Twelve spin-polarized electrons on Haldane's sphere at 2l = 20 with Coulomb repulsion

N = 12 spin-polarized electrons share the 21 orbitals of one Landau level on a sphere, a finite shell with l = 10. That is one flux quantum below the value 2l = (5/3) N + 1 of Jain's ν = 3/5 state. With n_m the number of pairs of angular momentum 2l − m (m odd), and Haldane's pseudopotentials V_m as coefficients,
H = 0.4694 n₁ + 0.3009 n₃ + 0.2434 n₅ + 0.2132 n₇ + 0.1945 n₉ + 0.1821 n₁₁ + 0.1737 n₁₃ + 0.1679 n₁₅ + 0.1643 n₁₇ + 0.1623 n₁₉.
These are the rounded values for 1/r (in units of e²/εℓ) in the n = 0 Landau level, with r the chord in magnetic lengths ℓ and radius √10. There is no neutralizing background. Bound the ground-state energy E.

Bounds are rounded outwards (lower ones down, upper ones up), and the certificate's constant down. Gaps come from the printed numbers, and the shares of the excess are rounded to sum to 100%.

The 10 numbers n_m ≥ 0 sum to 66. Spread evenly over the pair states they give 17.651, the mean energy of all 293,930 states. The occupations 100011111110000011110 of the L_z orbitals give E ≤ 17.011. An unrestricted determinant (0.1 s) gives E ≤ 16.907. The best vector in 8,150 occupation states (0.9 s) gives E ≤ 16.731. Gaps to the best upper bound are given as shares of the 0.920 gained below that mean.

Minimizing ⟨H⟩ over mean n_m, under conditions that every state obeys, bounds E from below. The rank-k density multipole has the square G_k = 12 + 2 Σ R_k(m) n_m ≥ 0, where the 6j symbol in R_k(m) = 21(−1)^m{10 10 20−m; 10 10 k} makes it a polynomial in x = (20 − m)(21 − m)/220 − 1: R₁ = x, R₂ = (660 x² + 3 x − 220)/437. The nine holes form h_m = n_m − (1/7) w_m ≥ 0 pairs in a channel of w_m states, so n₁ ≥ 39/7, n₃ ≥ 5, n₅ ≥ 31/7 and so on.
With G₁ alone, the minimum 14.689 has n₅ = 594/29 and n₇ ≈ 45.52, where R₁ ≈ 0.091, −0.173 and G₁ = 0. Dually, with rounded multipliers, every V_m ≥ 0.2329 + 0.1146 R₁, and Σ R_k n_m ≥ −6, so E ≥ 66·0.2329 − 6·0.1146 ≥ 14.683.
With G₁ and G₂ alone, the minimum 15.731 has n₃ = 615/38, n₅ = 582/17 and n₁₉ ≈ 15.58, where R₂ ≈ −0.270, −0.490, 0.973 and G₁ = G₂ = 0. Dually, again with rounded multipliers, every V_m ≥ 0.2571 + 0.1506 R₁ + 0.0559 R₂, so E ≥ 66·0.2571 − 6·0.2065 ≥ 15.729.
With G₁, …, G₃ alone, the minimum 16.144 has n₁ ≈ 0.383, n₃ ≈ 34.39, n₁₁ ≈ 23.03 and n₁₃ = 418/51, where R₃ ≈ −0.113, −0.449, 0.379, 0.092 and G₁ = G₂ = G₃ = 0.
With G₁, …, G₄ alone, the minimum 16.357 has n₁ ≈ 3.02, n₃ ≈ 28.22, n₉ ≈ 18.54, n₁₁ ≈ 10.67 and n₁₉ ≈ 5.55, where R₄ ≈ −0.383, −0.134, −0.098, −0.402, 0.909 and G₁ = G₂ = G₃ = G₄ = 0.
Each row gives the bound, and the multipole that its minimum violates most, both from unrounded n_m.
conditions | E ≥ | gap | worst multipole | time
G_k, k ≤ 1 | 14.689 | 222% | G₂ = −50 | <1 ms
G_k, k ≤ 2 | 15.731 | 109% | G₃ = −42 | <1 ms
G_k, k ≤ 3 | 16.144 | 64% | G₄ = −22 | <1 ms
G_k, k ≤ 4 | 16.357 | 41% | G₁₁ = −10 | <1 ms
G_k, k ≤ 5 | 16.357 | 41% | G₁₁ = −10 | 1 ms
G_k, k ≤ 6 | 16.357 | 41% | G₁₁ = −10 | 1 ms
G_k, k ≤ 8 | 16.357 | 41% | G₁₁ = −10 | 2 ms
G_k, k ≤ 10 | 16.389 | 37% | G₁₁ = −8.2 | 2 ms
G_k, k ≤ 12 | 16.434 | 32% | all ≥ 0 | 4 ms
all G_k, holes | 16.507 | 24% | all ≥ 0 | 9 ms
Onsager's choice, subtracting the potential's own multipole expansion, gives 15.013 (gap 187%).

A rounded certificate for the full linear program subtracts
0.0793 G₁ + 0.0355 G₂ + 0.0098 G₃ + 0.0003 G₁₂ + 0.068 h₁ + 0.0015 h₇ + 0.0013 h₉ + 0.0015 h₁₇ + 0.0018 h₁₉
from H, leaving the constant −1.10762 and pair energies ≥ 0.26682. So E ≥ 66·0.26682 − 1.10762 ≥ 16.502. The best trial state's excess of 0.229 over that sits, by unrounded values, in h₁ (56%), G₂ (18%), G₃ (12%) and G₁ (6%), with the other 8% in smaller terms. The unrounded certificate, which isn't printed, proves the stronger 16.507.

For cubic O, O†O + OO† has no three-body part, so it constrains the n_m too. Its positivity for O = a†a†a† (T1: 25 blocks up to 4×4, 40 ms) gives 16.524 (gap 23%). Adding O = a†a†a (T2: 29 blocks up to 10×10, 0.1 s) gives 16.634 (gap 11%). In all, 16.634 ≤ E ≤ 16.731, with the lower bound from the run with T2, whose own certificate isn't printed.

The mean n_m at each optimum, and the structure factor from all the unrounded n_m (uncertified):
m | x | spread evenly | linear program | + T1, T2 | best trial
1 | 0.73 | 12.26 | 5.57 | 6.62 | 7.43
3 | 0.39 | 11.00 | 16.95 | 16.27 | 14.84
5 | 0.09 | 9.74 | 14.06 | 10.60 | 10.56
7 | −0.17 | 8.49 | 3.86 | 6.56 | 7.54
9 | −0.40 | 7.23 | 3.29 | 6.47 | 6.93
11 | −0.59 | 5.97 | 8.64 | 7.01 | 6.52
13 | −0.75 | 4.71 | 8.80 | 6.11 | 5.49
15 | −0.86 | 3.46 | 3.40 | 3.97 | 3.82
17 | −0.95 | 2.20 | 1.00 | 1.85 | 2.09
19 | −0.99 | 0.94 | 0.43 | 0.54 | 0.77
G_k/12 for k = 1, …, 12, linear program: 0, 0, 0, 0.22, 2.25, 0.91, 0.32, 0.86, 0.40, 0.27, 0.13, 0.
+ T1, T2: 0.00, 0.06, 0.17, 0.41, 1.48, 1.03, 0.72, 0.50, 0.33, 0.23, 0.21, 0.26.
Best trial: 0.02, 0.10, 0.24, 0.56, 1.19, 0.94, 0.70, 0.50, 0.37, 0.30, 0.27, 0.31.

Adding ⟨H⟩ ≤ 16.731 and extremizing each quantity proves that every ground state has 6.56 ≤ ⟨n₁⟩ ≤ 8.04, 11.83 ≤ ⟨n₃⟩ ≤ 17.26, 4.94 ≤ ⟨G₅⟩ ≤ 20.12 and G₁ ≤ 0.957. As L(L + 1) = 110 G₁, its angular momentum is L ≤ 9, out of a possible 54.